Freezing one spin at a time: a lower bound for a C₁₄H₁₄ dianion with one hexagon in the Hubbard model

The neutral parent is C₁₄H₁₄, with the SMILES [CH2]C([CH2])=CC1=C(C=C)C(=C)C(=C)C=C1. Its 14 carbons, numbered in that order, have one π orbital each, and the 14 bonds are 1–2–3, 4–5–6–7–8, 9–10, 11–12, 13–14, 2–4, 5–14, 6–9, 9–11 and 11–13. The Hamiltonian is H = −t Σ hᵢⱼ + U Σ nᵢ↑nᵢ↓, where hᵢⱼ = Σσ (c†ᵢσ cⱼσ + h.c.) hops along a bond. Here t = 1 and U = 3, so energies are in units of t.

We bound E₀, the lowest energy of this finite lattice model with 16 π electrons, from below using only 14×14 matrices.

Bounds are rounded outwards (lower ones down, upper ones up), unless marked “about”. Gaps and percentages come from the printed numbers.

The Hückel levels are ±2.364, ±1.851, ±1.524, ±1.316, ±0.884, ±0.387 and 0 (twice), so 16 free electrons close a shell below a gap of 0.387. Minimizing the one-body part and the interaction separately gives about −10.65. From above, the best determinant found, with Sᶻ = 1, gives −3.591 and a matrix-product state of bond dimension 200 gives E₀ ≤ −4.936, a correlation energy of 1.345.

Every multiplet has a state with eight electrons of each spin. Write H = H↑ + H↓, where H↑ has the up spins' one-body terms and half of the interaction. The down electrons don't move in H↑ (a Falicov–Kimball model), so its minimum is found by freezing them on eight atoms, raising those by 1.5, and filling the lowest eight levels. H↓ has the same minimum. There are 3,003 patterns, in 2,211 symmetry classes, and all were bounded in interval arithmetic in 0.2 s. These are the lowest eight and the highest two. A bond is cut if just one of its ends holds a frozen electron.

frozen on | equivalent patterns | bonds cut | moving electrons there | energy ≥
{2, 5, 7, 9, 11, 12, 13, 14} | 1 | 9 | 2.92 | −3.2487
{2, 5, 6, 7, 9, 11, 12, 13} | 1 | 8 | 2.88 | −3.2482
{2, 5, 6, 7, 9, 12, 13, 14} | 1 | 9 | 2.92 | −3.1904
{2, 5, 7, 8, 9, 11, 12, 13} | 1 | 10 | 2.96 | −3.1745
{2, 5, 7, 9, 10, 11, 13, 14} | 1 | 9 | 2.93 | −3.1707
{2, 4, 5, 7, 9, 11, 12, 13} | 1 | 9 | 2.94 | −3.1631
{2, 5, 6, 7, 9, 10, 11, 14} | 1 | 8 | 2.91 | −3.1452
{2, 5, 7, 9, 10, 11, 12, 13} | 1 | 10 | 2.99 | −3.1350
{1, 3, 4, 6, 8, 9, 10, 12} | 1 | 9 | not unique | −1.9431
{1, 3, 4, 6, 7, 8, 10, 12} | 1 | 8 | not unique | −1.9029

With {2, 5, 7, 9, 11, 12, 13, 14} frozen, the filled levels are −1.552, −1.166, −0.604, −0.457, −0.091, 0 (twice) and 0.621, and the next is 1.629. Before rounding, the filled levels add up to the table's first energy, so E₀ ≥ 2×(−3.2487) = −6.4974. That closes 73% of the distance from −10.65 to the upper bound and leaves 116% of the correlation energy.

Nothing yet makes the frozen and the moving electrons share one density, as the two spins do at Sᶻ = 0 in any multiplet. Adding Σ wᵢ(nᵢ↑ − nᵢ↓) to H↑ and subtracting it from H↓ leaves H unchanged, and keeps the halves mirror images. A moving electron now pays wᵢ and a frozen one −wᵢ. The table gives mean densities per spin and atom for the pattern above, each rounded on its own, and tuned values of w, with w₁ = 0.

equivalent atoms | frozen | moving | trial state | w
1, 3 | 0 | 0.89 | 0.53 | 0
2 | 1 | 0.30 | 0.54 | −0.22
4 | 0 | 0.82 | 0.61 | −0.06
5 | 1 | 0.33 | 0.57 | −0.19
6 | 0 | 0.76 | 0.62 | −0.14
7 | 1 | 0.24 | 0.55 | −0.17
8 | 0 | 0.84 | 0.57 | −0.05
9 | 1 | 0.31 | 0.57 | −0.2
10 | 0 | 0.87 | 0.60 | −0.03
11 | 1 | 0.52 | 0.57 | −0.2
12 | 1 | 0.29 | 0.58 | −0.04
13 | 1 | 0.39 | 0.57 | −0.15
14 | 1 | 0.53 | 0.58 | −0.15

lowest patterns now | bonds cut | filled levels' sum ≥ | Σw over the pattern | energy ≥
{1, 3, 5, 6, 7, 8, 9, 13} | 8 | −3.6564 | −0.9 | −2.7564
{1, 2, 4, 6, 8, 11, 13, 14} | 9 | −3.7260 | −0.97 | −2.7560
{1, 2, 3, 5, 7, 8, 10, 11} | 9 | −3.6155 | −0.86 | −2.7555
{1, 2, 4, 5, 6, 8, 11, 14} | 8 | −3.7652 | −1.01 | −2.7552
{1, 4, 6, 8, 9, 11, 13, 14} | 9 | −3.7051 | −0.95 | −2.7551
{2, 6, 7, 8, 10, 11, 12, 14} | 10 | −3.7546 | −1 | −2.7546

So E₀ ≥ 2×(−2.7564) = −5.5128, and the gap shrinks by 63%, to 43% of the correlation energy. For other U and electron numbers N the same steps give:

U | N | a lowest pattern at w = 0 | bonds cut | E₀ ≥ | with tuned w | E₀ ≤ (determinant)
−4 | 16 | {1, 3, 4, 6, 8, 10, 11, 14} | 14 | −41.107 | −40.634 | −38.443
0.5 | 16 | {2, 5, 7, 9, 11, 12, 13, 14} | 9 | −14.712 | −14.409 | −14.305
2 | 16 | {2, 5, 7, 9, 11, 12, 13, 14} | 9 | −9.539 | −8.708 | −7.567
4 | 16 | {2, 5, 6, 7, 9, 11, 12, 13} | 8 | −3.721 | −2.620 | −0.123
8 | 16 | {2, 5, 6, 7, 9, 11, 12, 13} | 8 | 6.106 | 7.293 | 10.498
16 | 16 | {2, 5, 6, 7, 9, 11, 12, 13} | 8 | 23.481 | 24.351 | 27.516
3 | 14 | {1, 3, 5, 7, 9, 12, 13} | 13 | −10.148 | −10.148 | −8.080
3 | 18 | {2, 5, 6, 7, 8, 9, 11, 13, 14} | 6 | −1.745 | −0.179 | 1.578